An expectation value from energy bounds for a hindered plane rotor

(a) A plane rotor has H = −d²/dθ² + V with V = (1/2) cos 2θ + (1/2) cos 4θ, on 2π-periodic functions and in units of its rotational constant. E₀ is its lowest energy. Enclose ⟨cos²θ⟩₀, the average in the eigenstate of energy E₀.
(b) As in (a), with V = (1/2) cos 2θ + cos 4θ.
(c) As in (a), with V = (1/2) cos 2θ + 2 cos 4θ.

Bounds are rounded outwards (lower ones down, upper ones up). Gaps and percentages come from the rounded numbers as printed.

(a) The ground state has no node, so work among states even in θ. With c = cos θ ∈ [−1, 1], V = 4c⁴ − 3c².

If H + λO ≥ e, then E₀ + λ⟨O⟩₀ ≥ e. With an upper bound on E₀, each sign of λ bounds ⟨O⟩₀ from one side. Here O = c². Take ψ = 1 − c⁴/5, so that ψ′ = (4c³/5) sin θ. Averaging over the normalized measure, ⟨cⁿ⁺²⟩/⟨cⁿ⟩ = (n + 1)/(n + 2) and odd moments vanish, so ⟨c²⟩ = 1/2, ⟨c⁴⟩ = 3/8, ⟨c⁶⟩ = 5/16, ⟨c⁸⟩ = 35/128, ⟨c¹⁰⟩ = 63/256 and ⟨c¹²⟩ = 231/1024. Then
  norm = ⟨c⁸/25 − 2c⁴/5 + 1⟩ = 7/640 − 3/20 + 1 = 551/640
  kinetic = ⟨−16c⁸/25 + 16c⁶/25⟩ = −7/40 + 1/5 = 1/40
  potential = ⟨4c¹²/25 − 3c¹⁰/25 − 8c⁸/5 + 6c⁶/5 + 4c⁴ − 3c²⟩ = 231/6400 − 189/6400 − 7/16 + 3/8 + 3/2 − 3/2 = −179/3200
and E₀ ≤ (1/40 − 179/3200)/(551/640) = −99/2755 < −0.0359. That decimal is used below.

For real W(θ), integrating ‖ψ′ + Wψ‖² by parts gives H = A†A + U, with A = d/dθ + W and U = V + W′ − W². As A†A ≥ 0, H ≥ inf U, and a number lies under U if the difference can be written with no negative term.

With λ = 1, V becomes 4c⁴ − 2c². For W = (−c³ − c/3) sin θ,
  W′ = −4c⁴ + 7c²/3 + 1/3 and W² = −c⁸ + c⁶/3 + 5c⁴/9 + c²/9
  U = c⁸ − c⁶/3 − 5c⁴/9 + 2c²/9 + 1/3
  U − 733/2304 = c⁸ − c⁶/3 − 5c⁴/9 + 2c²/9 + 35/2304 = (c² − 7/12)²(c⁴ + 5c²/6 + 41/1008) + (1/28)(c² − 7/36)² ≥ 0
so H + O ≥ 733/2304 > 0.318. Hence ⟨O⟩₀ ≥ (733/2304 + 0.0359) > 0.354.

With λ = −1, V becomes 4c⁴ − 4c². For W = (c/2 − c³) sin θ,
  W′ = −4c⁴ + 4c² − 1/2 and W² = −c⁸ + 2c⁶ − 5c⁴/4 + c²/4
  U = c⁸ − 2c⁶ + 5c⁴/4 − c²/4 − 1/2
  U + 129/250 = c⁸ − 2c⁶ + 5c⁴/4 − c²/4 + 2/125 = (c⁴ − c² + 1/8)² + 3/8000 ≥ 0
so H − O ≥ −129/250 = −0.516. Hence ⟨O⟩₀ ≤ (−129/250 + 0.0359)/(−1) = 4801/10000 < 0.481.

So 0.354 ≤ ⟨cos²θ⟩₀ ≤ 0.481, a gap of 37% of the observable's standard deviation (0.344). Numerically (uncertified) ⟨cos²θ⟩₀ ≈ 0.4437. On the same scale the lower bound misses it by 26%, and the upper by 11%.

(b) With c = cos θ ∈ [−1, 1], V = 8c⁴ − 7c² + 1/2.

Take ψ = 1 + 7c²/24 − c⁴/2, so that ψ′ = (2c³ − 7c/12) sin θ. Averaging over the normalized measure, ⟨cⁿ⁺²⟩/⟨cⁿ⟩ = (n + 1)/(n + 2) and odd moments vanish, so ⟨c²⟩ = 1/2, ⟨c⁴⟩ = 3/8, ⟨c⁶⟩ = 5/16, ⟨c⁸⟩ = 35/128, ⟨c¹⁰⟩ = 63/256 and ⟨c¹²⟩ = 231/1024. Then
  norm = ⟨c⁸/4 − 7c⁶/24 − 527c⁴/576 + 7c²/12 + 1⟩ = 35/512 − 35/384 − 527/1536 + 7/24 + 1 = 237/256
  kinetic = ⟨−4c⁸ + 19c⁶/3 − 385c⁴/144 + 49c²/144⟩ = −35/32 + 95/48 − 385/384 + 49/288 = 61/1152
  potential = ⟨2c¹² − 49c¹⁰/12 − 371c⁸/72 + 6293c⁶/576 + 3985c⁴/1152 − 161c²/24 + 1/2⟩ = 231/512 − 1029/1024 − 12985/9216 + 31465/9216 + 3985/3072 − 161/48 + 1/2 = −27/256
and E₀ ≤ (61/1152 − 27/256)/(237/256) = −121/2133 < −0.0567. That decimal is used below.

With λ = 1, V becomes 8c⁴ − 6c² + 1/2. For W = (3c/16 − 15c³/8) sin θ,
  W′ = −15c⁴/2 + 6c² − 3/16 and W² = −225c⁸/64 + 135c⁶/32 − 189c⁴/256 + 9c²/256
  U = 225c⁸/64 − 135c⁶/32 + 317c⁴/256 − 9c²/256 + 5/16
  U − 7/25 = (225/64)(c⁴ − 3c²/5 − 1/60)² + (23/256)(c² − 27/46)² + 21/36800 ≥ 0
so H + O ≥ 7/25 = 0.28. Hence ⟨O⟩₀ ≥ (7/25 + 0.0567) = 3367/10000 > 0.336.

With λ = −1, V becomes 8c⁴ − 8c² + 1/2. For W = (c − 2c³) sin θ,
  W′ = −8c⁴ + 8c² − 1 and W² = −4c⁸ + 8c⁶ − 5c⁴ + c²
  U = 4c⁸ − 8c⁶ + 5c⁴ − c² − 1/2
  U + 9/16 = 4c⁸ − 8c⁶ + 5c⁴ − c² + 1/16 = 4(c⁴ − c² + 1/8)² ≥ 0
so H − O ≥ −9/16 > −0.563. Hence ⟨O⟩₀ ≤ (−9/16 + 0.0567)/(−1) = 2529/5000 < 0.506.

So 0.336 ≤ ⟨cos²θ⟩₀ ≤ 0.506, a gap of 50% of the observable's standard deviation (0.339). Numerically (uncertified) ⟨cos²θ⟩₀ ≈ 0.4487. On the same scale the lower bound misses it by 33%, and the upper by 17%.

(c) With c = cos θ ∈ [−1, 1], V = 16c⁴ − 15c² + 3/2.

Take ψ = 1 + 5c²/6 − c⁴, so that ψ′ = (4c³ − 5c/3) sin θ. Averaging over the normalized measure, ⟨cⁿ⁺²⟩/⟨cⁿ⟩ = (n + 1)/(n + 2) and odd moments vanish, so ⟨c²⟩ = 1/2, ⟨c⁴⟩ = 3/8, ⟨c⁶⟩ = 5/16, ⟨c⁸⟩ = 35/128, ⟨c¹⁰⟩ = 63/256 and ⟨c¹²⟩ = 231/1024. Then
  norm = ⟨c⁸ − 5c⁶/3 − 47c⁴/36 + 5c²/3 + 1⟩ = 35/128 − 25/48 − 47/96 + 5/6 + 1 = 421/384
  kinetic = ⟨−16c⁸ + 88c⁶/3 − 145c⁴/9 + 25c²/9⟩ = −35/8 + 55/6 − 145/24 + 25/18 = 5/36
  potential = ⟨16c¹² − 125c¹⁰/3 + 101c⁸/18 + 175c⁶/4 − 263c⁴/24 − 25c²/2 + 3/2⟩ = 231/64 − 2625/256 + 3535/2304 + 875/64 − 263/64 − 25/4 + 3/2 = −343/1152
and E₀ ≤ (5/36 − 343/1152)/(421/384) = −61/421 < −0.144.

With λ = 2, V becomes 16c⁴ − 13c² + 3/2. For W = (7c/8 − 7c³/2) sin θ,
  W′ = −14c⁴ + 49c²/4 − 7/8 and W² = −49c⁸/4 + 147c⁶/8 − 441c⁴/64 + 49c²/64
  U = 49c⁸/4 − 147c⁶/8 + 569c⁴/64 − 97c²/64 + 5/8
  U − 21/40 = (49/4)(c⁴ − 3c²/4 + 3/40)² + (13/80)(c² − 11/26)² + 167/83200 ≥ 0
so H + 2O ≥ 21/40 = 0.525. Hence ⟨O⟩₀ ≥ (21/40 + 61/421)/2 = 11281/33680 > 0.334.

With λ = −2, V becomes 16c⁴ − 17c² + 3/2. For W = (7c/3 − 4c³) sin θ,
  W′ = −16c⁴ + 50c²/3 − 7/3 and W² = −16c⁸ + 104c⁶/3 − 217c⁴/9 + 49c²/9
  U = 16c⁸ − 104c⁶/3 + 217c⁴/9 − 52c²/9 − 5/6
  U + 32/25 = 16(c⁴ − 13c²/12 + 1/6)² + 1/450 ≥ 0
so H − 2O ≥ −32/25 = −1.28. Hence ⟨O⟩₀ ≤ (−32/25 + 61/421)/(−2) = 11947/21050 < 0.568.

So 0.334 ≤ ⟨cos²θ⟩₀ ≤ 0.568, a gap of 71% of the observable's standard deviation (0.329). Numerically (uncertified) ⟨cos²θ⟩₀ ≈ 0.4573. On the same scale the lower bound misses it by 37%, and the upper by 34%.